A particle in a convex pentagon

The vertices are A(0, 0), B(4, 0), C(3, 2), D(1, 2) and E(0, 1). Bound the lowest eigenvalue λ of the continuum −∇² with hard walls.

Bounds are rounded outwards (lower ones down, upper ones up), and mean energies are rounded up. Gaps and errors come from the printed bounds.

Each side has a linear function d that vanishes on it, and a point's distance from it is d/|∇d|.

side | function | length | value at (2, 1) | length/distance
AB | d₁ = y | 4 | 1 | 4
BC | d₂ = 8 − 2x − y | √5 | 3 | 5/3
CD | d₃ = 2 − y | 2 | 1 | 2
DE | d₄ = x + 1 − y | √2 | 2 | 1
EA | d₅ = x | 1 | 2 | 1/2

The area is S = 6.5, the perimeter P = 10.6503, and the last column adds up to Q = 9.1667. As d₁ + d₃ = 2, the inradius is R ≤ 2/(1 + 1) ≤ 1.000. With j = 2.4048255… the first zero of J₀, the classical inequalities for convex regions give:

name | inequality | bound
Hersch | λ ≥ (π/2R)² | 2.467
Makai | λ ≥ (πP/4S)² | 1.656
Faber–Krahn | λ ≥ πj²/S | 2.795
Pólya–Szegő | λ ≤ j²Q/2S | 4.078
Pólya | λ ≤ (πP/2S)² | 6.625

Next, |∇ψ|² = (∂yψ)² + (∂xψ)². The longest chords in these directions are 2×(0, 1) (between D and (1, 0)) and 4×(1, 0) (between B and A). On a chord t×v, the squared derivative along v costs at least π²/t², so λ ≥ π²(1/4 + 1/16) ≥ 3.084.

Barta's bound is the infimum of −∇²φ/φ for a positive φ. With φ = d₁ d₂^0.7 d₃^0.6 d₄^0.4 d₅^0.7 that ratio is

1.05/d₂² + 0.24/d₃² + 0.48/d₄² + 0.21/d₅² + 1.4/(d₁d₂) + 1.2/(d₁d₃) + 0.8/(d₁d₄) − 0.84/(d₂d₃) + 0.56/(d₂d₄) + 1.96/(d₂d₅) − 0.48/(d₃d₄) − 0.56/(d₄d₅).

Exact Bernstein coefficients on 21 triangles show it to be at least 2.29. At (1.7, 1.1), where d = (1.1, 3.5, 0.9, 1.6, 1.7), it is 2.296. This bound is below Faber–Krahn's.

Crouzeix–Raviart elements prove λ₂ ≥ 6.30, so Temple's bound is mean − variance/(6.30 − mean). The trial states are d₁d₂d₃d₄d₅ times a polynomial. The mean energy and variance below belong to the polynomial that is best for Temple, and Rayleigh's upper bound has its own.

degree | terms | mean | variance | Temple | Rayleigh | gap/Rayleigh | time
0 | 1 | 4.725 | 20.0 | no bound | 4.725 | – | 7 ms
1 | 3 | 3.701 | 2.651 | 2.680 | 3.638 | 26% | 7 ms
2 | 6 | 3.699 | 1.614 | 3.078 | 3.532 | 13% | 8 ms
4 | 15 | 3.995 | 1.64 | 3.283 | 3.500 | 6.2% | 20 ms
6 | 28 | 3.988 | 1.48 | 3.347 | 3.492 | 4.2% | 30 ms
8 | 45 | 3.975 | 1.361 | 3.389 | 3.4888 | 2.9% | 40 ms

Lehmann–Goerisch with 491 quintic finite-element functions gives 3.487266 ≤ λ ≤ 3.487273. Measured from the latter, Temple's error at degree 8 is about 64 times Rayleigh's. At E, with 135.0°, ψ grows as r^1.33, but these polynomials as r².